A donor in a parabolic wire and a parallel magnetic field

The confinement has ω_x = 0.25 and ω_y = 0.5, and B = 1 lies along z. In effective atomic units and without spin, H = ½(p + A)² + 0.03125x² + 0.125y² − 1/r, with A = (−(2/3)y, (1/3)x, 0). Enclose E, the lowest level with odd parity under (x, y) → (−x, −y) and odd parity under z → −z, in the 3D continuum.

Bounds, including intermediate ones, are rounded outwards (lower ones down, upper ones up), and each ε up to which W ≥ 0 is proved is rounded down. Gaps and percentages come from the printed numbers.

Expanded, H = H₀ − 1/r with H₀ = ½p² + (25/288)x² + (25/72)y² + (1/3)x p_y − (2/3)y p_x. Its normal modes have Ω⁴ − 1.3125Ω² + 1/64 = 0, or Ω = 0.10961 and 1.1404, with one quantum of 0.10961 for the odd parity, and motion along z is free. So its spectrum in the sector starts at E₀ ≈ 0.7346.

By the diamagnetic inequality in the half-space z > 0, 0.235(p + A)² − 1/r ≥ −0.125/0.47. The rest of H is at least 0.4807, so E ≥ 0.2147. Giving 0.14p² to the attraction puts its level n = 3 at −(1/18)/0.28. Then H₀ − 0.14p² has Ω⁴ − (77/72)Ω² + 1/1296 = 0, or Ω = 0.0268698 and 1.03379, with one quantum of 0.0268698 for the odd parity, so it's at least 0.5571. Together, E ≥ 0.3586. From above, the trial function r² e^(−λr) with nℓ, m = 3d, −1 has ⟨H⟩ = 0.5λ² − (1/3)λ − 0.5 + (125/72)/λ², and λ = 1.5 gives E ≤ 0.8967.

To prove E ≥ ε, show that H − ε has no negative eigenvalue. For a share t of the kinetic energy, write H − ε = [t(p² + λ²)/2 − 1/r] + W. The bracket is diagonal in the Sturmians, which are Coulomb functions with the common exponent λ and ⟨1/r⟩ = 1. Its entries are tλn − 1, with n = radial nodes + ℓ + 1, so only the first few are negative. If W ≥ 0, then W ≥ WP(PWP)⁻¹PW for any projector P (Aronszajn), and with P on a few Sturmians that leaves a finite matrix.

Now P takes all Sturmians with n ≤ N. The upper bound is Rayleigh–Ritz's in the same shells, with its own λ, and both are checked in interval arithmetic.
N | functions | λ | t | lower | upper | gap/binding | seconds, given λ
3 | 2 | 1.6 | 0.18 | 0.39 | 0.84 | 2.1 | 0.02
4 | 4 | 1.3 | 0.21 | 0.41 | 0.76 | 1.7 | 0.02
5 | 10 | 1.5 | 0.17 | 0.439 | 0.619 | 0.85 | 0.02
7 | 28 | 2 | 0.097 | 0.477 | 0.562 | 0.40 | 0.02
9 | 60 | 2 | 0.09 | 0.499 | 0.538 | 0.18 | 0.03
12 | 140 | 2 | 0.085 | 0.513 | 0.5288 | 0.075 | 0.09
16 | 336 | 2 | 0.082 | 0.5202 | 0.5243 | 0.019 | 0.4
18 | 480 | 2.5 | 0.057 | 0.5216 | 0.5237 | 0.010 | 1
With E₀ ≈ 0.73461, the binding energy obeys 0.2109 ≤ E₀ − E ≤ 0.2131, and relative gaps use its lower end. The earlier lower bounds fall short of the best upper one by 147% (diamagnetic inequality) and 78% (shared kinetic energy).

Keeping only the lowest angular momenta, at N = 12 and the same λ, with t searched afresh:
max ℓ | its weight in ψ at N = 18 (uncertified) | lower | upper
2 | 0.6444 | 0.41 | 0.73
4 | 0.2443 | 0.465 | 0.593
6 | 0.0775 | 0.492 | 0.552
8 | 0.0238 | 0.505 | 0.536

At N = 12 and λ = 2, a small t leaves more Sturmians with tλn < 1, and a large t makes W ≥ 0 fail sooner:
t | 1/(tλ) | W ≥ 0 is proved up to ε = | lower
0.009 | 55.6 | 0.7113 | none found
0.02 | 25.0 | 0.6828 | none found
0.05 | 10.0 | 0.6050 | 0.40
0.085 | 5.88 | 0.5138 | 0.513
0.17 | 2.94 | 0.2906 | 0.290

The best Ritz function's moments (uncertified), with the first trial's in brackets, are ⟨1/r⟩ ≈ 0.319 (0.500), ⟨x²⟩ ≈ 2.47 (1.78), ⟨y²⟩ ≈ 0.998 (1.78), ⟨z²⟩ ≈ 11.7 (2.67) and ⟨L_z⟩ ≈ −0.932 (−1.00).

Other levels, bounded the same way:
sector | level | lower | upper | level − E ≥ | ≤
even m, even in z | 1 | −0.25548 | −0.25547 | −0.77918 | −0.77707
even m, odd in z | 1 | 0.35595 | 0.35663 | −0.16775 | −0.16497
odd m, even in z | 1 | 0.25343 | 0.25346 | −0.27027 | −0.26814

Varying a factor on the confining frequencies:
factor | E₀ | binding at least | at most
0.3 | 0.5236 | 0.2047 | 0.2076
0.7 | 0.6218 | 0.2064 | 0.2091
1 | 0.7346 | 0.2109 | 0.2131
1.4 | 0.9203 | 0.2167 | 0.2231